Symmetry sectors of the spin-1/2 XXZ model on a bow tie

The bonds ⟨ij⟩ are 1–2, 1–3, 2–3, 3–4, 3–5, 4–5. H = Σ J [SᵢˣSⱼˣ + SᵢʸSⱼʸ + Δ SᵢᶻSⱼᶻ], in the sector whose total Sᶻ is N below its maximum. Enclose the lowest eigenvalue E₀, and find its symmetry, for
  (a) N = 2; J = 4; Δ = 1
  (b) N = 2; J = 4; Δ = 2
  (c) N = 2; J = 4; Δ = 4
  (d) N = 2; J = 4 on 1–2, 4–5 and 16 elsewhere; Δ = 1

(a) Split the 10 states by their signs under the site swap (1 2)(4 5) and the site swap (1 4)(2 5). In a sector, the amplitudes of a few configurations fix the rest, and each row below gives Hψ at one of them.

Sector (+ +), on ↓↓↑↑↑, ↓↑↓↑↑, ↓↑↑↓↑, ↓↑↑↑↓: [[2, 4, 0, 0], [2, 0, 2, 2], [0, 4, −2, 4], [0, 4, 4, −2]]. Its characteristic polynomial is x⁴ + 2x³ − 44x² − 72x + 288 = (x − 6)(x − 2)(x + 4)(x + 6). The lowest root is −6.

Sector (+ −), on ↓↓↑↑↑, ↓↑↓↑↑: [[2, 4], [2, 0]]. Each diagonal entry, less the sizes of the rest of its row, gives the start of a Gershgorin disc: −2, −2. So no level is below −2.

Sector (− +), on ↓↑↓↑↑, ↓↑↑↓↑: [[−4, 2], [4, −2]]. Its polynomial is x² + 6x = x(x + 6). The lowest root is −6.

Sector (− −), on ↓↑↓↑↑, ↓↑↑↑↓: [[−4, 2], [4, −2]]. Its polynomial is that of (− +).

So E₀ = −6, in sectors (+ +), (− +) and (− −). Every level of the other sector is at least 4.00 higher.

(b) Split the 10 states by their signs under the site swap (1 2)(4 5) and the site swap (1 4)(2 5).

Sector (+ +), on ↓↓↑↑↑, ↓↑↓↑↑, ↓↑↑↓↑, ↓↑↑↑↓: [[4, 4, 0, 0], [2, −2, 2, 2], [0, 4, −4, 4], [0, 4, 4, −4]]. Its polynomial is x⁴ + 6x³ − 48x² − 192x + 512 = (x − 2)(x + 8)(x² − 32). The factor x² − 32 first vanishes at −4√2 ≈ −5.66. The lowest root is −8.

Sector (+ −), on ↓↓↑↑↑, ↓↑↓↑↑: [[4, 4], [2, −2]]. Gershgorin's discs start at 0, −4. So no level is below −4.

Sector (− +), on ↓↑↓↑↑, ↓↑↑↓↑: [[−6, 2], [4, −4]]. Its polynomial is x² + 10x + 16 = (x + 2)(x + 8). The lowest root is −8.

Sector (− −), on ↓↑↓↑↑, ↓↑↑↑↓: [[−6, 2], [4, −4]]. Its polynomial is that of (− +).

So E₀ = −8, in sectors (+ +), (− +) and (− −). Every level of the other sector is at least 4.00 higher.

(c) Split the 10 states by their signs under the site swap (1 2)(4 5) and the site swap (1 4)(2 5).

Sector (+ +), on ↓↓↑↑↑, ↓↑↓↑↑, ↓↑↑↓↑, ↓↑↑↑↓: [[8, 4, 0, 0], [2, −6, 2, 2], [0, 4, −8, 4], [0, 4, 4, −8]]. Its polynomial is x⁴ + 14x³ − 56x² − 1056x − 1152 = (x + 12)(x³ + 2x² − 80x − 96). At x = −10 − u, x³ + 2x² − 80x − 96 is −(u³ + 28u² + 180u + 96), which has no zero for u ≥ 0. The lowest root is −12.

Sector (+ −), on ↓↓↑↑↑, ↓↑↓↑↑: [[8, 4], [2, −6]]. Gershgorin's discs start at 4, −8. So no level is below −8.

Sector (− +), on ↓↑↓↑↑, ↓↑↑↓↑: [[−10, 2], [4, −8]]. Its polynomial is x² + 18x + 72 = (x + 6)(x + 12). The lowest root is −12.

Sector (− −), on ↓↑↓↑↑, ↓↑↑↑↓: [[−10, 2], [4, −8]]. Its polynomial is that of (− +).

So E₀ = −12, in sectors (+ +), (− +) and (− −). Every level of the other sector is at least 4.00 higher.

(d) Split the 10 states by their signs under the site swap (1 2)(4 5) and the site swap (1 4)(2 5).

Sector (+ +), on ↓↓↑↑↑, ↓↑↓↑↑, ↓↑↑↓↑, ↓↑↑↑↓: [[2, 16, 0, 0], [8, −6, 8, 8], [0, 16, −2, 4], [0, 16, 4, −2]]. Its polynomial is x⁴ + 8x³ − 392x² − 1632x + 4752 = (x − 18)(x − 2)(x + 6)(x + 22). The lowest root is −22.

Sector (+ −), on ↓↓↑↑↑, ↓↑↓↑↑: [[2, 16], [8, −6]]. Gershgorin's discs start at −14, −14. So no level is below −14.

Sector (− +), on ↓↑↓↑↑, ↓↑↑↓↑: [[−10, 8], [16, −2]]. Gershgorin's discs start at −18, −18. So no level is below −18.

Sector (− −), on ↓↑↓↑↑, ↓↑↑↑↓: [[−10, 8], [16, −2]]. Gershgorin's discs start at −18, −18. So no level is below −18.

So E₀ = −22, in sector (+ +). Every level of the other sectors is at least 4.00 higher.